Density-matrix bounds for acetaldehyde oxide (CH₃CHOO) as C2–O1–O2 bends, (6e, 6o)

The model geometry is Cs, with these bond lengths in Å: C1–C2 1.47; C2–O1 1.26; O1–O2 1.32; C1–H1, C1–H2 1.10; C1–H3 1.09; C2–H4 1.09. Angles: O1–C2–C1 120°, O2–O1–C2 118°, H4–C2–C1 126°, H3–C1–C2 112°, H1–C1–C2 109°. Dihedrals: H1–C1–C2–O1 57°, O2–O1–C2–C1 0°, O1–C2–C1–H3 180°, H4–C2–C1–H3 0°. From there the angle C2–O1–O2 is set to θ = 90°, 105°, 120°, 135°, 150°, 165° and 180°, the two arms turning rigidly. At each point H is the Coulomb Hamiltonian of 6 electrons in the 6 natural orbitals of a ¹A′ CASSCF/6-31G solution, with 13 inner orbitals (11 a′, 2 a″) kept full. This finite model is defined by its integrals in double precision, and its lower bounds say nothing about the continuum.

Orbitals at 120° (Cs labels; main atomic weights):
1 (a′): σ(C2–O1); O1 2p 61%, C2 2p 25%
2 (a′): σ(O1–O2); O1 2p 49%, O2 2p 37%
3 (a″): π(C2–O1); O1 2p 66%, C2 2p 32%
4 (a″): π*(C2–O1); C2 2p 57%, O1 2p 27%
5 (a′): σ*(O1–O2); O2 2p 55%, O1 2p 22%
6 (a′): σ*(C2–O1); C2 2p 34%, O1 2p 23%, C2 2s 20%, non-valence 11%

E(θ) is H's lowest singlet eigenvalue, in millihartree (mEh) from −227.501 hartree. The correlation energy will mean its depth below the restricted Hartree–Fock solution of H that is reached from Φ, the closed-shell determinant of these orbitals with most weight in that state. How do the lower bounds hold up along this path, and do MP2 or coupled cluster fall below them?

Energy bounds are rounded outwards (lower ones down, upper ones up), and MP2, CCSD and CCSD(T) energies towards E. The bounds' gaps, and the percentages that follow, come from the printed numbers.

⟨H⟩ is linear in the one- and two-electron density matrices (the moments), so its minimum under conditions that every state obeys is a lower bound, here certified in interval arithmetic. The minimizing moments are called the optimum. With annihilators a, occupations n = a†a and their total N, ⟨B†B⟩ ≥ 0 for any linear combination B of monomials aa (D), a†a† (Q) or a†a (G). For aaa (T1) or a†aa (T2), the three-electron terms cancel in ⟨B†B + BB†⟩ ≥ 0. The moments are spin-invariant, and obey the sum rules ⟨X(N − 6)⟩ = ⟨XS_z⟩ = 0 for X = 1 or a†a.

Full CI gives the trial state Ψ (¹A′), which is numerically exact, so the gaps below are the lower bounds' own slack.
θ | natural occupations | weight of Φ | correlation energy | E ≤
90° | 1.97 1.96 1.94 0.06 0.04 0.03 | 0.94 | 128 | −28.577
105° | 1.97 1.96 1.94 0.06 0.04 0.03 | 0.94 | 126 | −107.647
120° | 1.98 1.96 1.94 0.06 0.03 0.03 | 0.94 | 123 | −124.008
135° | 1.98 1.97 1.93 0.07 0.03 0.02 | 0.94 | 121 | −112.570
150° | 1.98 1.97 1.93 0.07 0.03 0.02 | 0.94 | 118 | −89.901
165° | 1.98 1.97 1.93 0.07 0.03 0.02 | 0.94 | 113 | −67.460
180° | 1.98 1.97 1.93 0.07 0.03 0.02 | 0.94 | 109 | −56.191

Lower bounds, with each gap as a share of the correlation energy:
θ | DQ | DQG | DQG+T1 | DQG+T1+T2
90° | −594 (442%) | −34.67 (4.8%) | −31.17 (2.0%) | −29.099 (0.41%)
105° | −642 (424%) | −113.87 (4.9%) | −110.12 (2.0%) | −108.139 (0.39%)
120° | −634 (415%) | −130.38 (5.2%) | −126.40 (1.9%) | −124.477 (0.38%)
135° | −603 (405%) | −119.10 (5.4%) | −114.90 (1.9%) | −113.013 (0.37%)
150° | −560 (398%) | −96.58 (5.7%) | −92.15 (1.9%) | −90.313 (0.35%)
165° | −510 (392%) | −74.41 (6.2%) | −69.58 (1.9%) | −67.832 (0.33%)
180° | −420 (334%) | −65.51 (8.5%) | −58.27 (1.9%) | −56.541 (0.32%)
mean seconds | 0.05 | 0.1 | 0.2 | 0.8

Next is the DQG optimum, uncertified. An eigenvalue is the least value of a condition's mean square over B with coefficients of norm 1 (– if above −10⁻⁵).
θ | DQG gap | largest difference from Ψ's occupations | T1 eigenvalue | T2 eigenvalue | gap closed by T1
90° | 6.093 | 0.0067 | −0.0063 | −0.0087 | 57%
105° | 6.223 | 0.0067 | −0.0059 | −0.0080 | 60%
120° | 6.372 | 0.0069 | −0.0057 | −0.0075 | 62%
135° | 6.53 | 0.0072 | −0.0056 | −0.0073 | 64%
150° | 6.679 | 0.0074 | −0.0056 | −0.0072 | 66%
165° | 6.95 | 0.0074 | −0.0051 | −0.0069 | 69%
180° | 9.319 | 0.0083 | −0.0055 | −0.0077 | 78%

At 90°, Ψ has the leading weights |222000⟩ 0.939, |220200⟩ 0.020, |202020⟩ 0.013 (digits are occupations of that point's natural orbitals, in order). The DQG optimum violates T1, for example on orbitals 2 [σ(O1–O2)], 3 [π(C2–O1)], 4 [π*(C2–O1)] and 5 [σ*(O1–O2)]. Take B₁ = a₅↑a₄↑a₂↓ and B₂ = a₄↓a₄↑a₃↑ (braces are anticommutators).
rounded mean of | Ψ | DQG
{B₁†, B₁} = n₂↓n₄↑n₅↑ + (1−n₂↓)(1−n₄↑)(1−n₅↑) = 1 − n₂↓ − n₄↑ − n₅↑ + n₂↓n₄↑ + n₂↓n₅↑ + n₄↑n₅↑ | 0.0035 | 0.0030
{B₂†, B₂} = n₃↑n₄↑n₄↓ + (1−n₃↑)(1−n₄↑)(1−n₄↓) | 0.0005 | −0.0001
{B₁†, B₂} = [n₄↑ + (1−n₄↑)]a†₂↓a†₅↑a₄↓a₃↑ = a†₂↓a†₅↑a₄↓a₃↑ | 0.0004 | 0.0034
The last column's −0.0001 for B₂ is already impossible, and the cross term makes it worse. For B = B₁ − B₂, ⟨B†B + BB†⟩ = 0.0030 − 0.0001 − 2×0.0034 = −0.0039, against 0.0032 in Ψ. Alone, this 2×2 block, the better of two tried, gives E ≥ −34.51, closing 2.6% of the gap.

At 120°, Ψ has the leading weights |222000⟩ 0.939, |220200⟩ 0.022, |202020⟩ 0.012. The DQG optimum violates T1, for example on orbitals 1 [σ(C2–O1)], 2 [σ(O1–O2)], 5 [σ*(O1–O2)] and 6 [σ*(C2–O1)]. Take B₁ = a₅↓a₂↑a₁↑ and B₂ = a₆↑a₁↓a₁↑.
rounded mean of | Ψ | DQG
{B₁†, B₁} = n₁↑n₂↑n₅↓ + (1−n₁↑)(1−n₂↑)(1−n₅↓) = 1 − n₁↑ − n₂↑ − n₅↓ + n₁↑n₂↑ + n₁↑n₅↓ + n₂↑n₅↓ | 0.0027 | 0.0018
{B₂†, B₂} = n₁↑n₁↓n₆↑ + (1−n₁↑)(1−n₁↓)(1−n₆↑) | 0.0016 | 0.0013
{B₁†, B₂} = [n₁↑ + (1−n₁↑)]a†₂↑a†₅↓a₆↑a₁↓ = a†₂↑a†₅↓a₆↑a₁↓ | 0.0008 | 0.0030
In the last column the cross term's size exceeds the Cauchy–Schwarz limit √(0.0018×0.0013) = 0.0015. For B = B₁ − B₂, ⟨B†B + BB†⟩ = 0.0018 + 0.0013 − 2×0.0030 = −0.0029, against 0.0027 in Ψ. Alone, this 2×2 block gives E ≥ −130.26, closing 1.9% of the gap.

That optimum also violates T2, for example on orbitals 2 [σ(O1–O2)], 3 [π(C2–O1)], 4 [π*(C2–O1)] and 5 [σ*(O1–O2)]. Take B₁ = a†₅↓a₄↓a₄↑ and B₂ = a†₂↑a₄↑a₃↑.
rounded mean of | Ψ | DQG
{B₁†, B₁} = n₄↑n₄↓(1−n₅↓) + (1−n₄↑)(1−n₄↓)n₅↓ = n₅↓ + n₄↑n₄↓ − n₄↑n₅↓ − n₄↓n₅↓ | 0.0374 | 0.0391
{B₂†, B₂} = (1−n₂↑)n₃↑n₄↑ + n₂↑(1−n₃↑)(1−n₄↑) | 0.0016 | 0.0000
{B₁†, B₂} = −[n₄↑ + (1−n₄↑)]a†₂↑a†₄↓a₅↓a₃↑ = −a†₂↑a†₄↓a₅↓a₃↑ | 0.0053 | 0.0078
In the last column B₂ has a mean square of about zero, which by Cauchy–Schwarz leaves no room for such a cross term. For B = B₁ − 4B₂, ⟨B†B + BB†⟩ = 0.0391 + 16×0.0000 − 8×0.0078 = −0.0233, against 0.0206 in Ψ. Alone, this 2×2 block gives E ≥ −130.30, closing 1.3% of the gap.

At 180°, where the DQG gap is largest in mEh, Ψ has the leading weights |222000⟩ 0.942, |220200⟩ 0.028, |202020⟩ 0.0073. The DQG optimum violates T2, for example on orbitals 2 [σ(C2–O1, O1–O2)], 3 [π(C2–O1)], 4 [π*(C2–O1)], 5 [σ*(O1–O2)] and 6 [σ*(C2–O1)]. Take B₁ = a†₃↓a₆↑a₅↑ and B₂ = a†₄↓a₅↑a₂↑.
rounded mean of | Ψ | DQG
{B₁†, B₁} = (1−n₃↓)n₅↑n₆↑ + n₃↓(1−n₅↑)(1−n₆↑) = n₃↓ − n₃↓n₅↑ − n₃↓n₆↑ + n₅↑n₆↑ | 0.9471 | 0.9487
{B₂†, B₂} = n₂↑(1−n₄↓)n₅↑ + (1−n₂↑)n₄↓(1−n₅↑) | 0.0032 | 0.0004
{B₁†, B₂} = −[n₅↑ + (1−n₅↑)]a†₄↓a†₆↑a₃↓a₂↑ = −a†₄↓a†₆↑a₃↓a₂↑ | −0.0395 | −0.0483
In the last column the cross term's size exceeds the Cauchy–Schwarz limit √(0.9487×0.0004) = 0.0195. For B = B₁ + 13B₂, ⟨B†B + BB†⟩ = 0.9487 + 169×0.0004 − 26×0.0483 = −0.2395, against 0.4609 in Ψ. Alone, this 2×2 block gives E ≥ −65.38, closing 1.4% of the gap.

That optimum also violates T1, for example on orbitals 1 [σ(C2–O1)], 3 [π(C2–O1)] and 4 [π*(C2–O1)]. For B = a₄↑a₃↑a₁↑, {B†, B} = n₁↑n₃↑n₄↑ + (1−n₁↑)(1−n₃↑)(1−n₄↑) = 1 − n₁↑ − n₃↑ − n₄↑ + n₁↑n₃↑ + n₁↑n₄↑ + n₃↑n₄↑ has the mean 0.0005 in Ψ, but −0.0010 in that optimum. Alone, this inequality gives E ≥ −65.39, closing 1.3% of the gap.

MP2, CCSD (iterated from the CISD amplitudes) and CCSD(T) are floating-point values for the same H, on the restricted Hartree–Fock solution that Φ relaxes to.
θ | HOMO–LUMO gap (hartree) | MP2 | CCSD | CCSD(T)
90° | 0.84 | −20.2 | −27.26 | −27.62
105° | 0.83 | −97.5 | −106.48 | −106.77
120° | 0.82 | −112.6 | −122.92 | −123.19
135° | 0.82 | −100.5 | −111.52 | −111.80
150° | 0.81 | −77.5 | −88.88 | −89.18
165° | 0.80 | −54.9 | −66.48 | −66.80
180° | 0.79 | −40.8 | −55.29 | −55.63
All the values shown lie above the upper bounds, and so above E.

One point's lower bound and another's upper bound enclose E(180°) − E(120°), which the trial energies put at 67.817.
conditions | at least | at most | width over that
DQG | −65.51 − (−124.008) = 58.498 | −56.191 − (−130.38) = 74.189 | 23%
DQG+T1 | −58.27 − (−124.008) = 65.738 | −56.191 − (−126.40) = 70.209 | 6.6%
DQG+T1+T2 | −56.541 − (−124.008) = 67.467 | −56.191 − (−124.477) = 68.286 | 1.2%
DQG proves that 120° is the lowest of these points in this orbital space, whereas DQ cannot rule out 90°, 105°, 135°, 150°, 165° or 180°.